Bounding H² instead of H: a cluster–Ising model on an open chain of three sites

Each site has a spin ½ with Pauli matrices X, Y, Z, and a string is a product of these. Enclose the lowest eigenvalue E₀ of
  (a) H = −2X₁Z₂ − 2Z₁X₂Z₃ − 2Z₂X₃ − X₁X₂ − 2X₂X₃
  (b) H = −X₁Z₂ − Z₁X₂Z₃ − Z₂X₃ − X₁X₂ − X₂X₃
  (c) H = −X₁Z₂ − 2Z₁X₂Z₃ − Z₂X₃ + X₁X₂ + X₂X₃

Bounds are rounded outwards (lower ones down, upper ones up). Percentages come from the rounded numbers as printed.

(a) A sum Σ aP of mutually anticommuting strings squares to Σ a², so it is at least −√(Σ a²). Splitting the terms into such groups,
  −X₁X₂ − 2X₁Z₂ ≥ −√(1 + 4) = −√5
  −2X₂X₃ − 2Z₂X₃ ≥ −√(4 + 4) = −2√2
  −2Z₁X₂Z₃ ≥ −2
and E₀ ≥ −2 − 2√2 − √5 ≥ −7.0645.

In H², only commuting pairs leave cross terms:
  2(−2X₁Z₂)(−2Z₁X₂Z₃) = 8Y₁Y₂Z₃
  2(−2X₁Z₂)(−2Z₂X₃) = 8X₁X₃
  2(−2Z₁X₂Z₃)(−2Z₂X₃) = 8Z₁Y₂Y₃
  2(−X₁X₂)(−2X₂X₃) = 4X₁X₃
So H² = 17 + 8Y₁Y₂Z₃ + 12X₁X₃ + 8Z₁Y₂Y₃.

Grouping again,
  12X₁X₃ + 8Y₁Y₂Z₃ + 8Z₁Y₂Y₃ ≤ 28 (term by term)
Thus H² ≤ 45 and E₀ ≥ −3√5 ≥ −6.7083.

For an upper bound, take the state (unnormalized, with Z = 1 on ↑):
  3|↑↑↑⟩ + 5|↑↑↓⟩ + 5|↑↓↑⟩ − 3|↑↓↓⟩ + 5|↓↑↑⟩ + 3|↓↑↓⟩ − 3|↓↓↑⟩ + 5|↓↓↓⟩ on sites 1, 2 and 3, with ⟨X₁X₂⟩ = ⟨X₂X₃⟩ = 8/17, ⟨X₁Z₂⟩ = ⟨Z₂X₃⟩ = ⟨Z₁X₂Z₃⟩ = 15/17
This gives ⟨H⟩ = −2·(15/17) − 2·(15/17) − 2·(15/17) − 8/17 − 2·(8/17) = −114/17 ≤ −6.7058.

Hence −6.7083 ≤ E₀ ≤ −6.7058, a gap of 0.037% of the trial energy's depth below the spectrum's mean (at 0). Numerically (uncertified) E₀ ≈ −6.70820, so the upper bound has all of the slack, but for rounding.

(b) Grouping the terms,
  −X₁X₂ − X₁Z₂ ≥ −√(1 + 1) = −√2
  −X₂X₃ − Z₂X₃ ≥ −√(1 + 1) = −√2
  −Z₁X₂Z₃ ≥ −1
and E₀ ≥ −1 − 2√2 ≥ −3.8285.

The cross terms are
  2(−X₁Z₂)(−Z₁X₂Z₃) = 2Y₁Y₂Z₃
  2(−X₁Z₂)(−Z₂X₃) = 2X₁X₃
  2(−Z₁X₂Z₃)(−Z₂X₃) = 2Z₁Y₂Y₃
  2(−X₁X₂)(−X₂X₃) = 2X₁X₃
So H² = 5 + 2Y₁Y₂Z₃ + 4X₁X₃ + 2Z₁Y₂Y₃.

Grouping again,
  4X₁X₃ + 2Y₁Y₂Z₃ + 2Z₁Y₂Y₃ ≤ 8 (term by term)
Thus H² ≤ 13 and E₀ ≥ −√13 ≥ −3.6056.

For an upper bound, take the state:
  |↑↑↑⟩ + 2|↑↑↓⟩ + 2|↑↓↑⟩ − |↑↓↓⟩ + 2|↓↑↑⟩ + |↓↑↓⟩ − |↓↓↑⟩ + 2|↓↓↓⟩ on sites 1, 2 and 3, with ⟨X₁X₂⟩ = ⟨X₂X₃⟩ = 3/5, ⟨X₁Z₂⟩ = ⟨Z₂X₃⟩ = ⟨Z₁X₂Z₃⟩ = 4/5
This gives ⟨H⟩ = −4/5 − 4/5 − 4/5 − 3/5 − 3/5 = −18/5 = −3.6.

Hence −3.6056 ≤ E₀ ≤ −3.6, a gap of 0.16% of the trial energy's depth below the spectrum's mean (at 0). Numerically E₀ ≈ −3.60555, so the upper bound has all of the slack, but for rounding.

(c) Grouping the terms,
  X₁X₂ − X₁Z₂ ≥ −√(1 + 1) = −√2
  X₂X₃ − 2Z₁X₂Z₃ ≥ −√(1 + 4) = −√5
  −Z₂X₃ ≥ −1
and E₀ ≥ −1 − √2 − √5 ≥ −4.6503.

The cross terms are
  2(−X₁Z₂)(−2Z₁X₂Z₃) = 4Y₁Y₂Z₃
  2(−X₁Z₂)(−Z₂X₃) = 2X₁X₃
  2(−2Z₁X₂Z₃)(−Z₂X₃) = 4Z₁Y₂Y₃
  2(X₁X₂)(X₂X₃) = 2X₁X₃
So H² = 8 + 4Y₁Y₂Z₃ + 4X₁X₃ + 4Z₁Y₂Y₃.

Grouping again,
  4X₁X₃ + 4Y₁Y₂Z₃ + 4Z₁Y₂Y₃ ≤ 12 (term by term)
Thus H² ≤ 20 and E₀ ≥ −2√5 ≥ −4.4722.

For an upper bound, take the state:
  5|↑↑↑⟩ + 3|↑↑↓⟩ + 3|↑↓↑⟩ − 5|↑↓↓⟩ + 3|↓↑↑⟩ + 5|↓↑↓⟩ − 5|↓↓↑⟩ + 3|↓↓↓⟩ on sites 1, 2 and 3, with ⟨X₁X₂⟩ = ⟨X₂X₃⟩ = −8/17, ⟨X₁Z₂⟩ = ⟨Z₂X₃⟩ = ⟨Z₁X₂Z₃⟩ = 15/17
This gives ⟨H⟩ = −15/17 − 2·(15/17) − 15/17 − 8/17 − 8/17 = −76/17 ≤ −4.4705.

Hence −4.4722 ≤ E₀ ≤ −4.4705, a gap of 0.038% of the trial energy's depth below the spectrum's mean (at 0). Numerically E₀ ≈ −4.47214, so the upper bound has all of the slack, but for rounding.